Eight spin-½ bosons on Haldane's sphere at 2l = 11 with V₀ and V₁ repulsion, total spin 3

N = 8 spin-½ bosons share the 12 orbitals of one Landau level on a sphere, a finite shell with l = 11/2. That is one flux quantum above the value 2l = (3/2) N − 2 of Halperin's singlet ν = 2/3 state. With n_m the number of pairs of angular momentum 2l − m (spin triplets for even m, singlets otherwise), and Haldane's pseudopotentials V_m as coefficients,
H = n₀ + 0.5 n₁.
Bound the lowest energy E with total spin S = 3.

Bounds are rounded outwards (lower ones down, upper ones up). Gaps come from the printed numbers.

The 12 numbers n_m ≥ 0 sum to 28, of which S(S + 1)/2 + 3N(N − 2)/8 = 24 are triplets. Spread evenly over the pair states they give 7.71, the mean energy of all 306,306 states with S = S_z = 3. The best S = 3 vector in 12,852 occupation states (2 s) gives E ≤ 1.81. Gaps to the upper bound are given as shares of the 5.90 gained below that mean.

Minimizing ⟨H⟩ over mean n_m, under conditions that every state obeys, bounds E from below. The rank-k density multipole has the square G_k = 8 + 2 Σ R_k(m) n_m ≥ 0, where the 6j symbol in R_k(m) = 12(−1)^m{11/2 11/2 11−m; 11/2 11/2 k} makes it a polynomial in x = (11 − m)(12 − m)/71.5 − 1: R₁ = x, R₂ = (429 x² + 6 x − 143)/280. The spin density gives G′_k = 24 + 2 (Σ_triplet − 3 Σ_singlet) R_k n_m ≥ 0.
The G_k with k ≤ 3 leave the bound at the trivial 0. So does the full linear program (5 ms), which leaves a gap of 31%.

In all, 0.00 ≤ E ≤ 1.81. The lower bound doesn't even rule out a zero-energy state.

The mean n_m for m ≤ 9 at each optimum, and the structure factor from all the unrounded n_m (uncertified):
m | x | spread evenly | linear program | best trial
0 | 0.85 | 7.08 | 0 | 1.45
1 | 0.54 | 1.27 | 0 | 0.71
2 | 0.26 | 5.85 | 16.03 | 10.55
3 | 0.01 | 1.03 | 0 | 0.97
4 | −0.22 | 4.62 | 0 | 4.17
5 | −0.41 | 0.79 | 0.46 | 0.84
6 | −0.58 | 3.38 | 4.86 | 4.58
7 | −0.72 | 0.55 | 3.54 | 0.89
8 | −0.83 | 2.15 | 3.11 | 2.34
9 | −0.92 | 0.30 | 0 | 0.49
G_k/8 for k = 1, …, 11, linear program: 0, 0, 0, 0.22, 3.19, 2.56, 1.55, 1.49, 1.15, 1.31, 1.21.
Best trial: 0.10, 0.19, 0.53, 1.07, 1.84, 1.92, 1.53, 1.40, 1.47, 1.45, 1.35.

The same conditions, spin by spin:
S | E ≥ | E ≤
0 | 0.00 | 1.94
1 | 0.00 | 1.91
2 | 0.00 | 1.87
3 | 0.00 | 1.81
4 | 0.02 | 1.75
No spin is excluded for the ground state. A Zeeman term −B S_z forces S = 4 when B > 1.75.